Landau levels with both Rashba and Dresselhaus coupling

An electron in the continuum plane has H = ½π² + 0.4(σ_xπ_y − σ_yπ_x) + 0.8(σ_xπ_x − σ_yπ_y) − 0.125σ_z, with π = p + 0.25(−y, x) for a field B = 0.5, Pauli matrices σ and ħ = m = e = 1. With n the Landau index, the parity (−1)ⁿσ_z is conserved. Enclose E, the lowest Landau level of parity +1.

Bounds, including intermediate ones, are rounded outwards (lower ones down, upper ones up). Relative gaps and percentages come from the printed numbers.

The state (n, σ_z) has energy ½(n + ½) − 0.125σ_z. The Rashba term joins (n, ↑) to (n + 1, ↓), with the squared element 2·0.5·0.4²(n + 1) = 0.16(n + 1). The Dresselhaus term joins (n, ↓) to (n + 1, ↑), with 0.64(n + 1). The sector is a chain with energies aᵢ and bonds bᵢ from i to i + 1:
i | n, spin | aᵢ | bᵢ²
0 | 0, ↑ | 0.125 | 0.16
1 | 1, ↓ | 0.875 | 1.28
2 | 2, ↑ | 1.125 | 0.48
3 | 3, ↓ | 1.875 | 2.56
4 | 4, ↑ | 2.125 | 0.8
5 | 5, ↓ | 2.875 | 3.84
6 | 6, ↑ | 3.125 | 1.12
7 | 7, ↓ | 3.875 | 5.12
8 | 8, ↑ | 4.125 | 1.44
9 | 9, ↓ | 4.875 | 6.4
10 | 10, ↑ | 5.125 | 1.76
11 | 11, ↓ | 5.875 | 7.68

Completing the square on the lowering operator leaves 0.25 − 0.125 − 0.32 = −0.195 for ↑ and 0.25 + 0.125 − 1.28 = −0.905 for ↓, so H ≥ −0.905.

Cutting the chain gives upper bounds. For lower bounds, Cauchy–Schwarz trades each bond b of the tail for shifts −w and −b²/w of its two sites. If the tail then stays above ε, there are at most as many levels below ε as negative pivots dᵢ = aᵢ − ε − bᵢ²/dᵢ₊₁.

Keep 5 sites, with w alternating between 0.4 and 1.3 from b₄ on. Site 5 becomes 2.875 − 1.3 − 0.8/0.4 ≥ −0.425, and site 6 becomes 3.125 − 0.4 − 3.84/1.3 ≥ −0.229. Every two sites these rise by 0.20 and 0.015. At ε = −0.471:
  d₄ = 2.596 − 0.4 ≈ 2.196
  d₃ = 2.346 − 2.56/2.196 ≈ 1.180244
  d₂ = 1.596 − 0.48/1.180244 ≈ 1.189304
  d₁ = 1.346 − 1.28/1.189304 ≈ 0.26974
  d₀ = 0.596 − 0.16/0.26974 ≈ 0.0028
With no negative pivots, E ≥ −0.471. The plain cut at ε = −0.452 has
  d₄ = 2.577
  d₃ = 2.327 − 2.56/2.577 ≈ 1.3336
  d₂ = 1.577 − 0.48/1.3336 ≈ 1.2171
  d₁ = 1.327 − 1.28/1.2171 ≈ 0.2753
  d₀ = 0.577 − 0.16/0.2753 ≈ −0.0042
With one negative pivot, E ≤ −0.452.

Keep 10 sites, with w alternating between 1.3 and 0.35 from b₉ on. Site 10 becomes 5.125 − 0.35 − 6.4/1.3 ≥ −0.1480770, and site 11 becomes 5.875 − 1.3 − 1.76/0.35 ≥ −0.4535715. Every two sites these rise by 0.015 and 0.086. At ε = −0.4688755:
  d₉ = 5.3438755 − 1.3 ≈ 4.0438755
  d₈ = 4.5938755 − 1.44/4.0438755 ≈ 4.237781451
  d₇ = 4.3438755 − 5.12/4.237781451 ≈ 3.1356961592
  d₆ = 3.5938755 − 1.12/3.1356961592 ≈ 3.23669803664
  d₅ = 3.3438755 − 3.84/3.23669803664 ≈ 2.1574812314
  d₄ = 2.5938755 − 0.8/2.1574812314 ≈ 2.2230727378
  d₃ = 2.3438755 − 2.56/2.2230727378 ≈ 1.1923162386
  d₂ = 1.5938755 − 0.48/1.1923162386 ≈ 1.1912977405
  d₁ = 1.3438755 − 1.28/1.1912977405 ≈ 0.269416986
  d₀ = 0.5938755 − 0.16/0.269416986 ≈ 0.00000055
With no negative pivots, E ≥ −0.4688755. The plain cut at ε = −0.4688659 has
  d₉ = 5.3438659
  d₈ = 4.5938659 − 1.44/5.3438659 ≈ 4.32439806025
  d₇ = 4.3438659 − 5.12/4.32439806025 ≈ 3.1598860886
  d₆ = 3.5938659 − 1.12/3.1598860886 ≈ 3.2394227433
  d₅ = 3.3438659 − 3.84/3.2394227433 ≈ 2.1584695179
  d₄ = 2.5938659 − 0.8/2.1584695179 ≈ 2.22323291521
  d₃ = 2.3438659 − 2.56/2.22323291521 ≈ 1.19238960506
  d₂ = 1.5938659 − 0.48/1.19238960506 ≈ 1.19131291064
  d₁ = 1.3438659 − 1.28/1.19131291064 ≈ 0.2694210681
  d₀ = 0.5938659 − 0.16/0.2694210681 ≈ −0.000000055
With one negative pivot, E ≤ −0.4688659.

In exact arithmetic, with gaps relative to the cyclotron energy 0.5:
sites | first w | lower | upper | relative gap | seconds
1 | 0.75 | −0.64 | 0.13 | 1.5 | 0.02
2 | 1.3 | −0.64 | −0.04 | 1.2 | 0.04
3 | 0.46 | −0.50 | −0.34 | 0.32 | 0.03
4 | 1.3 | −0.489 | −0.401 | 0.18 | 0.03
5 | 0.4 | −0.471 | −0.452 | 0.038 | 0.03
6 | 1.3 | −0.4701 | −0.4622 | 0.016 | 0.04
8 | 1.3 | −0.46892 | −0.46854 | 7.6e-4 | 0.03
10 | 1.3 | −0.4688755 | −0.4688659 | 1.9e-5 | 0.03
12 | 1.3 | −0.46887464 | −0.46887448 | 3.2e-7 | 0.03
15 | 0.35 | −0.46887462588 | −0.46887462577 | 2.2e-10 | 0.04

The eigenstate's weights on sites 0 to 9 are about 0.15882, 0.35009, 0.31576, 0.10661, 0.05523, 0.00949, 0.00348, 4.0e-4, 1.1e-4 and 9.5e-6 (uncertified). They give ⟨σ_z⟩ ≈ 0.067. Second-order perturbation theory from site 0 gives 0.125 − 0.16/0.75 ≈ −0.088, which is above the best upper bound by 76% of 0.5.

The first three levels of each parity:
parity | level | lower | upper
+1 | 1 | −0.46888 | −0.46887
+1 | 2 | 0.02564 | 0.02565
+1 | 3 | 0.34970 | 0.34971
−1 | 1 | −0.50610 | −0.50609
−1 | 2 | −0.06035 | −0.06034
−1 | 3 | 0.48554 | 0.48555
The ground level has parity −1, and the first gap lies between 0.03721 and 0.03723, against 0.25 without spin–orbit coupling.